Two-electron density-matrix bounds for HAlSH, (5e, 5o)

The model geometry is planar Cs, with these bond lengths in Å: Al–S 2.20; Al–H1 1.61; S–H2 1.35. Angles: H1–Al–S 117°, H2–S–Al 94°. Dihedral: H1–Al–S–H2 0°. H is the Coulomb Hamiltonian of 5 electrons in the 5 natural orbitals of a ²A′ CASSCF/cc-pVDZ solution, with 13 inner orbitals (11 a′, 2 a″) kept full. This finite model is defined by its integrals in double precision, and its lower bounds say nothing about the continuum.

Orbitals (Cs labels; main atomic weights; outer means beyond the valence shells):
1 (a″): S 3pπ
2 (a′): σ(Al–H1); H1 1s 55%, Al 3s 22%
3 (a′): on Al; Al 3p 56%, Al 3s 35%
4 (a′): σ*(Al–H1); Al 3p 38%, H1 1s 38%
5 (a″): partly outer

The determinant Φ with occupations |22100⟩ and unpaired spins up lies at −640.6198 hartree. E is H's lowest doublet eigenvalue, in millihartree (mEh) from there, and −E will be called the correlation energy. How closely does each positivity condition bound E, and what does it forbid?

Energy bounds are rounded outwards (lower ones down, upper ones up). The gaps and percentages that follow come from the printed numbers, and are rounded up where marked ≤ and down where marked ≥.

⟨H⟩ is linear in the one- and two-electron density matrices (the moments), so its minimum under conditions that every state obeys is a lower bound, here certified in interval arithmetic. The minimizing moments are called the optimum. With annihilators a, occupations n = a†a and their total N, ⟨B†B⟩ ≥ 0 for any linear combination B of monomials aa (D), a†a† (Q) or a†a (G). For aaa (T1) or a†aa (T2), the three-electron terms cancel in ⟨B†B + BB†⟩ ≥ 0. With S_z = S = 1/2, the sum rules are ⟨X(N↑ − 3)⟩ = ⟨X(N↓ − 2)⟩ = ⟨XS₊⟩ = 0 for X = 1 or a†a. They fix 3 ↑↑, 6 ↑↓ and 1 ↓↓ electron pairs, and 1, 6 and 3 hole pairs. The 249 distinct moments fill blocks of these sizes.
operators | A′ | A″
D, Q, ΔS_z = 0 | 13 | 12
D, Q, ΔS_z = ±1 | 4 | 6
G, ΔS_z = 0 | 26 | 24
G, ΔS_z = ±1 | 13 | 12
T1, ΔS_z = ±1/2 | 24 | 26
T1, ΔS_z = ±3/2 | 4 | 6
T2, ΔS_z = ±1/2 | 87 | 88
T2, ΔS_z = ±3/2 | 24 | 26

H couples Φ by V = 118 mEh to a function with occupations |20120⟩ that lies Δ = 1323 above it, so those two alone reach about Δ/2 − √(V² + Δ²/4) = −10. Full CI (39 ²A′ functions) gives a state Ψ with the leading weights |22100⟩ 0.9818, |20120⟩ 0.0082, |02102⟩ 0.0057, |20210⟩ 0.0021, |21110⟩ 0.0011, |21020⟩ 0.0010 and occupations 1.988, 1.977, 1.001, 0.022, 0.012. Ψ proves E ≤ −20.4874 and is numerically exact, so a lower bound's gap to that is its own slack. Among cheaper upper bounds, CISD (24 functions) gives −20.332 and CISDT (36 functions) gives −20.346, with excitations counted by orbital occupations.

In the ladder, Pauli caps each spin orbital at one electron. An eigenvalue is the least value of a condition's mean square over B with coefficients of norm 1, and the last column has those below −10⁻⁵ of the next two conditions, at each optimum.
conditions | E ≥ | gap | gap over −E | seconds | eigenvalues
D | −1157 | 1136.5126 | 5547% | 0.02 | Q −1.5, G −3.8
D+Pauli | −721 | 700.5126 | 3419% | 0.03 | Q −1.0, G −2.1
DQ | −24.48 | 3.9926 | 19% | 0.04 | G −0.014, T1 −0.019
DG | −20.5934 | 0.1060 | 0.52% | 0.05 | Q −0.0053, T1 −0.0053
DQG | −20.5536 | 0.0662 | 0.32% | 0.06 | T1 −0.00034, T2 −0.00088
DQG+T1 | −20.4881 | 0.0007 | 0.0034% | 0.1 | –
DQG+T2 | −20.4875 | 0.0001 | ≤ 0.00049% | 0.4 | –
DQG+T1+T2 | −20.4875 | 0.0001 | ≤ 0.00049% | 0.5 | –

D alone lets orbital 1 [S 3pπ] hold 2.42 electrons, and Pauli closes 38% of the D gap.

The D+Pauli optimum violates Q, for example on orbital 1 [S 3pπ]. For B = a†₁↑a†₁↓, B†B = (1−n₁↑)(1−n₁↓) = 1 − n₁↑ − n₁↓ + n₁↑n₁↓ has the mean 0.006 in Ψ, but −0.937 in that optimum. In all, Q closes 99.4% of the D+Pauli gap. Imposing this inequality alone gives E ≥ −404, or 46% of the gain from Q.

The DQ optimum violates G, for example on orbital 5 [partly outer]. For B = a†₅↑a₅↓, B†B = (1−n₅↑)n₅↓ = n₅↓ − n₅↑n₅↓ has the rounded mean 0.000 in Ψ, but −0.004 in that optimum. In all, G closes 98% of the DQ gap. Imposing this inequality alone gives E ≥ −23.43, or 27% of the gain from G.

The DG optimum violates Q, for example on orbitals 1 [S 3pπ], 2 [σ(Al–H1)], 4 [σ*(Al–H1)] and 5 [partly outer]. Take B₁ = a†₅↑a†₅↓, B₂ = a†₁↑a†₁↓ and B₃ = a†₂↓a†₄↑.
rounded mean of | Ψ | DG
B₁†B₁ = (1−n₅↑)(1−n₅↓) = 1 − n₅↑ − n₅↓ + n₅↑n₅↓ | 0.9942 | 0.9941
B₂†B₂ = (1−n₁↑)(1−n₁↓) = 1 − n₁↑ − n₁↓ + n₁↑n₁↓ | 0.0057 | 0.0057
B₃†B₃ = (1−n₂↓)(1−n₄↑) = 1 − n₂↓ − n₄↑ + n₂↓n₄↑ | 0.0002 | 0.0003
B₁†B₂ = a₅↓a₅↑a†₁↑a†₁↓ = a†₁↑a†₁↓a₅↓a₅↑ | −0.0754 | −0.0755
B₁†B₃ = a₅↓a₅↑a†₂↓a†₄↑ = a†₂↓a†₄↑a₅↓a₅↑ | 0.0000 | −0.0003
B₂†B₃ = a₁↓a₁↑a†₂↓a†₄↑ = a†₂↓a†₄↑a₁↓a₁↑ | 0.0000 | 0.0021
For B = B₁ + 9B₂ − 8B₃, the last column gives ⟨B†B⟩ = 0.9941 + 81×0.0057 + 64×0.0003 − 18×0.0755 + 16×0.0003 − 144×0.0021 = −0.1816, against 0.1115 in Ψ. In all, Q closes 38% of the DG gap. Imposing this 3×3 block alone gives E ≥ −20.5878, or 14% of the gain from Q. All of Q on these 4 orbitals gives E ≥ −20.5725, or 53% of that gain.

The DQG optimum violates T1, for example on orbitals 1 [S 3pπ], 2 [σ(Al–H1)] and 5 [partly outer]. For B = a₅↑a₂↓a₁↓ (braces are anticommutators), {B†, B} = n₁↓n₂↓n₅↑ + (1−n₁↓)(1−n₂↓)(1−n₅↑) = 1 − n₁↓ − n₂↓ − n₅↑ + n₁↓n₂↓ + n₁↓n₅↑ + n₂↓n₅↑ has the rounded mean 0.0000 in Ψ, but −0.0003 in that optimum. In all, T1 closes 99% of the DQG gap. Imposing this inequality alone gives E ≥ −20.5534, or 0.3% of the gain from T1. All of T1 on these 3 orbitals gives E ≥ −20.5387, or 23% of that gain.

T2 closes 99.8% of the DQG gap. Its eigenvalue −0.00088 at that optimum belongs to B = 0.47 n₄↑a₂↑ − 0.37 n₂↓a₂↑ + 0.31 n₄↓a₂↑ + 0.31 n₁↑a₂↑ − 0.27 n₅↑a₂↑ + …

The optima's moments, here and above, are uncertified. In this selection, n with no arrow counts both spins.
rounded mean of | Ψ | DQG+T1+T2 | DQG+T1 | DQG | DQ
n₁ | 1.988 | 1.988 | 1.988 | 1.988 | 1.983
n₂ | 1.977 | 1.977 | 1.977 | 1.977 | 1.982
n₃ | 1.001 | 1.001 | 1.001 | 1.001 | 1.001
n₄ | 0.022 | 0.022 | 0.022 | 0.022 | 0.017
n₅ | 0.012 | 0.012 | 0.012 | 0.012 | 0.018
a†₄↑a†₄↓a₂↓a₂↑ | −0.090 | −0.090 | −0.090 | −0.090 | −0.099
a†₅↑a†₅↓a₁↓a₁↑ | −0.075 | −0.075 | −0.075 | −0.075 | −0.111

So −20.4875 ≤ E ≤ −20.4874. CISD provably holds at least 20.332/20.5536 ≥ 98.9% of the correlation energy by DQG, and 20.332/20.4875 ≥ 99.2% by DQG+T1+T2.